Certifying the spin gap of a C₂₀H₁₆ hydrocarbon with three hexagons in the Hubbard model

The molecule is C₂₀H₁₆, with the SMILES C(=Cc1ccc(-c2ccccc2)cc1)c1ccccc1. Its 20 carbons, numbered in that order, have one π orbital each, and the 22 bonds are 1–2–…–12, 13–14, 15–16–17–18–19–20, 1–15, 3–14, 6–13, 7–12 and 15–20. The Hamiltonian is H = −t Σ hᵢⱼ + U Σ nᵢ↑nᵢ↓, where hᵢⱼ = Σσ (c†ᵢσ cⱼσ + h.c.) hops along a bond. Here t = 1 and U = 1, so energies are in units of t.

For 20 π electrons in this finite lattice model, E(M) is the lowest energy with Sᶻ = M, that is, with total spin at least M. Is the ground state a singlet, and by what margin?

Bounds are rounded outwards (lower ones down, upper ones up). Gaps and percentages come from the rounded numbers.

The Hückel levels are ±2.316, ±2.157, ±1.975, ±1.568, ±1.284, ±1 (three times), ±0.876 and ±0.460, so 20 free electrons close a shell below a gap of 0.920. Atoms 1, 3, 5, 7, 9, 11, 13, 16, 18 and 20 form one sublattice, against 10 in the other, so Lieb's theorem gives S = 0, but not the size of the gap.

Free electrons have −27.27 at M = 0 and −26.35 at M = 1. With the interaction, matrix-product states of bond dimension 200 give E(0) ≤ −22.601 and E(1) ≤ −21.773.

The trial states suggest Δ = E(1) − E(0) ≈ 0.828, but a positive lower bound on Δ needs a lower bound on E(1) above −22.601. We minimize ⟨H⟩ over moments for which ⟨A†B⟩ is a positive semidefinite matrix, and verify the dual solution in interval arithmetic. The sector enters as ⟨A†Z⟩ = 0 for Z = Σnᵢ − 20 and, for M = 1, the total Sᶻ − 1. Moments are averaged over particle–hole conjugation and the eight permutations of the atoms that preserve H. Rung 0 draws A and B from 1, cᵢσ, nᵢ, nᵢ↑nᵢ↓, cᵢ↑cᵢ↓ and the spins Sᵢ, and each later rung adds a family, all together with adjoints, spin-rotated images and i ↔ j.

rung | added | moments | seconds | E(0) ≥ | E(1) ≥ | Δ ≥ | Δ ≤
0 | – | 466 and 822 | 1 | −27.271 | −26.351 | −3.750 | 5.498
1 | nᵢ↓cᵢ↑ on the 20 atoms | 608 and 1116 | 1.5 | −22.828 | −22.155 | 0.446 | 1.055
2 | Sᶻᵢcⱼ↑ + S⁻ᵢcⱼ↓ on the 22 bonds | 1127 and 2205 | 10 | −22.712 | −21.963 | 0.638 | 0.939
3 | Sᶻᵢcₖ↑ + S⁻ᵢcₖ↓ on the 28 pairs i, k two bonds apart | 2207 and 4433 | 55 | −22.670 | −21.915 | 0.686 | 0.897

Rung 1 is the first to prove Δ > 0, and the last bracket is 25% as wide as the expected gap. So the ground state is a singlet, and these bounds put every other spin at least 0.686 higher. The differences of each rung's two lower bounds, 0.673, 0.749 and 0.755 from rung 1 on, are only estimates. At rung 1, a rotation-invariant mixture with only ⟨S²⟩ ≥ 2 has 608 moments and gives E(1) ≥ −22.828, a loss of 0.673.

Some uncertified moments at rung 3, beside the symmetry-averaged trial states', are:

moment | M = 0, optimum | M = 0, trial | M = 1, optimum | M = 1, trial
⟨Sᶻ₁⟩ | 0.000 | 0.000 | 0.177 | 0.206
⟨Sᶻ₂⟩ | 0.000 | 0.000 | 0.142 | 0.164
⟨Sᶻ₃⟩ | 0.000 | 0.000 | 0.050 | 0.048
⟨Sᶻ₄⟩ | 0.000 | 0.000 | 0.063 | 0.069
⟨Sᶻ₅⟩ | 0.000 | 0.000 | 0.015 | 0.002
⟨Sᶻ₆⟩ | 0.000 | 0.000 | 0.089 | 0.100
⟨Sᶻ₇⟩ | 0.000 | 0.000 | 0.014 | 0.005
⟨Sᶻ₈⟩ | 0.000 | 0.000 | 0.039 | 0.034
⟨h₁₂⟩ | 1.585 | 1.605 | 1.007 | 0.900
⟨h₁,₁₅⟩ | 0.863 | 0.849 | 1.118 | 1.155
⟨h₂₃⟩ | 0.876 | 0.861 | 1.182 | 1.242
⟨h₃₄⟩ | 1.168 | 1.177 | 0.971 | 0.943
⟨h₄₅⟩ | 1.371 | 1.369 | 1.455 | 1.487
⟨h₅₆⟩ | 1.193 | 1.202 | 1.058 | 1.056
⟨h₆₇⟩ | 0.759 | 0.747 | 0.888 | 0.874
⟨h₇₈⟩ | 1.212 | 1.219 | 1.131 | 1.149

For other values of U the first rungs give these lower bounds on Δ.

U | E(0) ≤ | E(1) ≤ | difference | rung 1 | rung 2
2 | −18.605 | −17.885 | 0.720 | −0.308 | 0.222
4 | −12.704 | −12.235 | 0.469 | −1.498 | −0.568
8 | −7.128 | −6.921 | 0.207 | −1.880 | −0.906
16 | −3.695 | −3.596 | 0.099 | −1.246 | −0.598